Ground state of 17 particles with the logarithmic repulsion −ln r on an open cylinder

17 identical classical particles lie on the cylinder ρ = 1, 0 ≤ z ≤ 2 (ρ is the distance from the z axis). Each of the 136 pairs adds v = −ln r, with r the straight-line distance. Enclose the lowest energy E₀ over all configurations.

Bounds are rounded outwards (lower ones down, upper ones up). Gaps come from the printed bounds, and shares of the gap are rounded so that they add up.

The tangent in r² at r = 2.06 gives v ≥ −0.22271 − 0.11783r² (rounded outwards). All points lie in a ball of squared radius 2, so Σ_pairs r² ≤ 578, and E₀ ≥ −98.4. A regular 17-gon at ρ = 1 has the distances 0.367, 0.722, 1.053, 1.347, 1.596, 1.79, 1.924, 1.991. Unrounded, they give v = 1.00, 0.325, −0.0515, −0.298, −0.468, −0.582, −0.654, −0.689, so E₀ ≤ −24.0.

The best of 600 numerical descents (point group C1), with its particles grouped by place on the meridian, and with distances and energies from the unrounded positions:
particles | ρ | z | azimuths φ (°) | nearest r | Σv within
8 | 1 | 0 | 33 78 123 168 213 258 303 348 | 0.765 | −8.317766
9 | 1 | 2 | 0 40 80 120 160 200 240 280 320 | 0.684 | −9.887511
Pairs between rows add −63.458898. The total, verified and rounded up, gives E₀ ≤ −81.66417.

Let K(x, x′) = Σ_m K_m(s, s′) cos m(φ − φ′), s being the place on the meridian. If each K_m is a positive semidefinite form in a few functions of s, then Σ_ij K, with i = j included, is a sum of squares. Subtracting it and sharing the one-body terms among the pairs gives E₀ ≥ 136 min [v − 2K(x, x′) + W(x) + W(x′)] with W = −K(x, x)/16. With functions adapted to the trial configuration above, a semidefinite program picks K at sampled positions, and the minimum is then bounded rigorously on small cells that cover all positions. Its dual, the relaxed optimum, is a pair distribution that no configuration need have. The table gives its (uncertified) particle count and mean z in zones cut midway between the rows above. Gaps are relative to 17a|v′(a)| = 17.0, with a = 0.684 the median nearest distance.
functions for m = 0, 1, … | relaxed optimum | lower bound | gap | seconds
3 2 2 | 8.51 at 0.01, 8.49 at 1.99 | −85.07 | 20% | 4.7
4 3 3 2 | 8.5 at ≈0, 8.5 at 2 | −83.12 | 8.6% | 4.6
6 5 4 4 3 2 | 8.5 at ≈0, 8.5 at 2 | −82.000 | 2.0% | 5.2
7 6 6 6 5 5 4 3 2 | 8.5 at ≈0, 8.5 at 2 | −81.871 | 1.2% | 4.5
10 9 9 8 8 7 7 6 6 5 3 2 | 8.5 at ≈0, 8.5 at 2 | −81.86757 | 1.2% | 5.7

A harmonic costs nothing on a thin ring where its own sum vanishes. On the trial's largest row, the unrounded angles give Σ_ij cos m(φ − φ′) = 0, 0, 0, 0, 0, 0, 0, 3×10⁻⁹, 81, 5×10⁻⁹, 0 for m = 1 to 11. Of the best kernel's gap of 0.20340 (with shares from unrounded values), 94% is the trial's Σ_ij K, led by m = 0 (94%). Passing from sampled positions to whole cells loses 1%, and the rest is pairs above the minimum.

The number n of particles with z < 1 is 8 in the trial and 8.5 in the best kernel's relaxed optimum. Once n is fixed, pairs with two, one or no particles there can have separate minima. For n = 8 a new kernel gives 28 × (−0.64758509) + 72 × (−0.60942953) + 36 × (−0.54593541) ≥ −81.66499. One more kernel is made for n = 0 to 7 together and one for n = 9 to 17 together (17 s in all), and each n takes the best bound from any kernel, the earlier ones included:
n | E, at least
0 to 5 | −76.99006
6 | −78.41567
7 | −80.12308
8 | −81.66499
9 | −81.66507
10 | −80.85348
11 to 17 | −80.06394
Bounds above −81.66417 rule out all but n = 8 and 9 for a ground state. In all, −81.66507 ≤ E₀ ≤ −81.66417, a gap of 0.0053% against the tangent's 98%.